Sums of squares for the XXZ chain in a transverse field

Each site n ∈ ℤ has a spin ½, with Pauli matrices Xₙ, Yₙ, Zₙ, and

H = Σₙ [YₙYₙ₊₁ + ZₙZₙ₊₁ + 2 XₙXₙ₊₁ − 0.25 Zₙ].

Bound the ground-state energy per site, e, by writing H as a constant plus squares.

Bounds are rounded outwards (lower ones down, upper ones up), but values after ≈ are rounded to the nearest. Gaps come from the printed numbers, unless stated otherwise.

Term by term, e ≥ −4.25. Anticommuting terms do better: (Y₁Y₂ + 2X₂X₃ − 0.25Z₂)² = 5.0625, which leaves Z₁Z₂, so e ≥ −2.25 − 1 = −3.25.

A square A†A has a nonnegative mean, and a Pauli string's lies in [−1, 1]. Write ≃ for equality once summed over translates.
A = 12 − Z₂ + 9X₁X₂ + 4Y₂Y₃ + 4Z₂Z₃ has A†A = 258 − 24Z₂ − 8Z₃ + 216X₁X₂ − 32X₂X₃ + 96Y₂Y₃ + 96Z₂Z₃ ≃ 258 − 32Z₁ + 184X₁X₂ + 96Y₁Y₂ + 96Z₁Z₂.
The summand of H is then ≃ (1/96) A†A − 43/16 + (1/12) Z₁ + (1/12) X₁X₂, so e ≥ −43/16 − 1/12 − 1/12 = −137/48 ≈ −2.8542.

A better choice:
B = 5Z₁ + 10Z₂ − 9Z₃ − 5Z₄ − iY₁X₂ − 8iX₂Y₃ + 9iY₂X₃ has B†B = 377 − 10X₁X₂ + 20Y₁Y₂ + 100Z₁Z₂ + 324X₂X₃ + 322Y₂Y₃ − 324Z₂Z₃ + 90Z₃Z₄ + 16Y₁Y₃ − 90Z₁Z₃ − 100Z₂Z₄ − 50Z₁Z₄ ≃ 377 + 314X₁X₂ + 342Y₁Y₂ − 134Z₁Z₂ + 16Y₁Y₃ − 190Z₁Z₃ − 50Z₁Z₄.
C = 1 − 8Z₂ − 10Z₃ − 6Z₄ − 2Z₅ − 6iX₁Y₂ + iY₁X₂ − 4iX₂Y₃ has C†C = 258 − 16Z₂ − 20Z₃ − 12Z₄ − 4Z₅ + 96X₁X₂ + 16Y₁Y₂ − 12Z₁Z₂ + 80X₂X₃ − 64Y₂Y₃ + 160Z₂Z₃ + 120Z₃Z₄ + 24Z₄Z₅ − 8Y₁Y₃ + 96Z₂Z₄ + 40Z₃Z₅ + 32Z₂Z₅ ≃ 258 − 52Z₁ + 176X₁X₂ − 48Y₁Y₂ + 292Z₁Z₂ − 8Y₁Y₃ + 136Z₁Z₃ + 32Z₁Z₄.
The summand of H is then ≃ 0.00357 B†B + 0.00499 C†C − 2.63331 + 0.00948 Z₁ + 0.00078 X₁X₂ + 0.01858 Y₁Y₂ + 0.0213 Z₁Z₂ − 0.0172 Y₁Y₃ − 0.00034 Z₁Z₃ + 0.01882 Z₁Z₄, so e ≥ −2.71981, after subtracting the sizes of the leftover strings.

Matrix-product states of bond dimension χ give e ≤ −2.450 (χ = 2), −2.470 (χ = 4) and −2.472 (χ = 8 to 32). From its unrounded means, the best has ⟨B†B⟩ = 20.6 and ⟨C†C⟩ = 21.7. With their weights these contribute 0.074 + 0.108 = 0.182 to its excess of about 0.248 over −2.71981, and the leftover strings the rest. The best product state found has −2.005, which puts the correlation energy at about 0.467. Gaps to −2.472 below are fractions of that.

A semidefinite program finds the best squares built from all strings, of limited length, in a window of sites, with leftover terms of H bounded by their size:

most factors | most sites spanned | window | strings | e ≥ | gap | time
1 | 1 | 4 | 13 | −4.00001 | 327% | 0.02 s
1 | 1 | 12 | 37 | −4.00001 | 327% | 0.02 s
2 | 2 | 4 | 40 | −2.733 | 56% | 0.02 s
2 | 2 | 10 | 112 | −2.564 | 20% | 0.1 s
2 | 3 | 6 | 100 | −2.583 | 24% | 0.09 s
3 | 3 | 4 | 112 | −2.733 | 56% | 0.06 s
3 | 3 | 6 | 208 | −2.572 | 21% | 0.5 s
2 | 3 | 10 | 184 | −2.541 | 15% | 0.5 s
3 | 3 | 8 | 304 | −2.523 | 11% | 3 s
3 | 4 | 6 | 397 | −2.572 | 21% | 2 s

So −2.523 ≤ e ≤ −2.472. The lower bound comes from the row (3, 3, 8), by a separate certificate that is not printed. The row (2, 3, 10) falls from −2.541 to −2.552 when the squares may not use Yₙ anywhere, −2.550 without Zₙ, −2.549 without XₙZₙ₊₁, −2.549 without ZₙXₙ₊₁, −2.549 without XₙYₙ₊₁, −2.549 without YₙXₙ₊₁ and −2.546 without Xₙ. Dropping XₙXₙ₊₁ alone widens its unrounded gap by under 2%. Other strings, which it uses no more than these, were not tested.

uncertified mean | best row's optimum | trial state
YₙYₙ₊₁ | −0.486 | −0.437
ZₙZₙ₊₁ | −0.485 | −0.436
XₙXₙ₊₁ | −0.773 | −0.796
Zₙ | 0.021 | 0.027
YₙYₙ₊₂ | 0.135 | 0.108
ZₙZₙ₊₂ | 0.134 | 0.107
ZₙZₙ₊₃ | −0.126 | −0.067